Temple's bound with a proved gap for [10]annulene in the Hubbard model

The molecule is C₁₀H₁₀, with the SMILES C1=CC=CC=CC=CC=C1. Its 10 carbons, numbered in that order, have one π orbital each, and the 10 bonds are 1–2–…–10 and 1–10. The Hamiltonian is H = −t Σ hᵢⱼ + U Σ nᵢ↑nᵢ↓, where hᵢⱼ = Σσ (c†ᵢσ cⱼσ + h.c.) hops along a bond. Here t = 1 and U = 0.75, so energies are in units of t.

With 10 π electrons and total spin 0, this finite lattice model has 19,404 multiplets, with energies E₀ ≤ E₁ ≤ …. We bound E₀ from both sides, using only products of the Hamiltonian with vectors.

Bounds are rounded outwards: lower ones (including Temple's ρ) down, and upper ones (the mean energies) up. Differences and percentages come from the printed numbers.

Temple's inequality says that a state with mean energy m and variance σ² gives E₀ ≥ m − σ²/(ρ − m), provided that m < ρ ≤ E₁. It follows from ⟨(H − E₀)(H − ρ)⟩ ≥ 0. A Ritz value for E₁ is an upper bound, so it can't serve as ρ. But the repulsion is positive, so no level Eⱼ falls as U grows, and at U = 0 all are known. The Hückel levels are ±2, ±1.618 (twice) and ±0.618 (twice). Listing their occupations from the lowest up, the free singlets begin:

level | occupations | energy
E₀ | 22222 | −12.944
E₁–E₄ | 222211, 222121, 2221201, … | −11.708
E₅–E₁₂ | 22221001, 222210001, 22212001, … | −10.708
E₁₃–E₂₂ | 222202, 222112, 2222011, … | −10.472

The free E₁ gives ρ = −11.709, but at U = 0.75 the best trial state has m = −11.16468259, which is above it. So start from E₁₃ ≥ −10.473 and raise U in steps, with the start and the steps planned from the numerical low spectrum up to the final U. Eⱼ ≥ x means that at most j levels lie below x, so finding i of them in a window under x leaves at most j − i below the window, there and at all larger U. Residuals verify each value to 10⁻⁴ (0.2 s in all, without the planning).

U | known | eigenvalues found below that | conclusion
0.05 | E₁₃ ≥ −10.473 | −10.5736, −10.5736, −10.5738, −10.5738, −10.5839, −10.5839, −10.5841, −10.5841 | E₅ ≥ −10.585
0.4 | E₅ ≥ −10.585 | −10.6580, −10.6943, −10.6943, −10.7478 | E₁ ≥ −10.748

So ρ = −10.748 is valid at U = 0.75, whereas such a chain from E₅ is estimated to end near −10.87. The trial states are Lanczos vectors grown from the free ground singlet, which has Σ⟨nᵢ↑nᵢ↓⟩ = 10×0.250 = 2.500, and so m ≈ −12.944 + 0.75×2.500. The tridiagonal matrix begins with −11.07, −5.67, −4.49, −2.45, −1.78 on its diagonal and 0.69, 1.55, 3.46, 3.66 beside it. Lehmann's bound is Temple's for the vector of the same Krylov space that makes it highest. Widths are shares of the 0.0957 that m gains in all.

Lanczos steps | m ≥ E₀ | σ² | ρ − m | Temple | width | Lehmann | width
0 | −11.069 | 0.478 | 0.321 | −12.56 | 1558% | −12.56 | 1558%
1 | −11.1563 | 0.0375 | 0.4083 | −11.249 | 97% | −11.242 | 90%
2 | −11.1623 | 0.0115 | 0.4143 | −11.191 | 30% | −11.183 | 22%
3 | −11.1640726 | 0.00334 | 0.4160726 | −11.1722 | 8.5% | −11.1697 | 5.9%
4 | −11.16452 | 0.00133 | 0.41652 | −11.1678 | 3.4% | −11.1665 | 2.1%
6 | −11.164676 | 0.000057 | 0.416676 | −11.16482 | 0.15% | −11.16478 | 0.11%
8 | −11.16468259 | 0.0000027 | 0.41668259 | −11.164690 | 0.0077% | −11.164688 | 0.0057%

Taking E₀ ≈ −11.16468259, after one step the upper bound is off by 0.0084 and Temple's by 0.084. The inequality allows the admixed states to sit at ρ, 0.417 above E₀, while their typical excitation energy σ²/(m − E₀) is 0.0375/0.0084 ≈ 4.5. The numerical E₁ ≈ −9.972 in place of ρ would narrow Temple's last bracket by a factor of 2.86. Temple's last bound is −11.164690, and Lehmann's best gives −11.164688 ≤ E₀ ≤ −11.16468259. This singlet is nondegenerate, with the next at least 0.41668259 higher.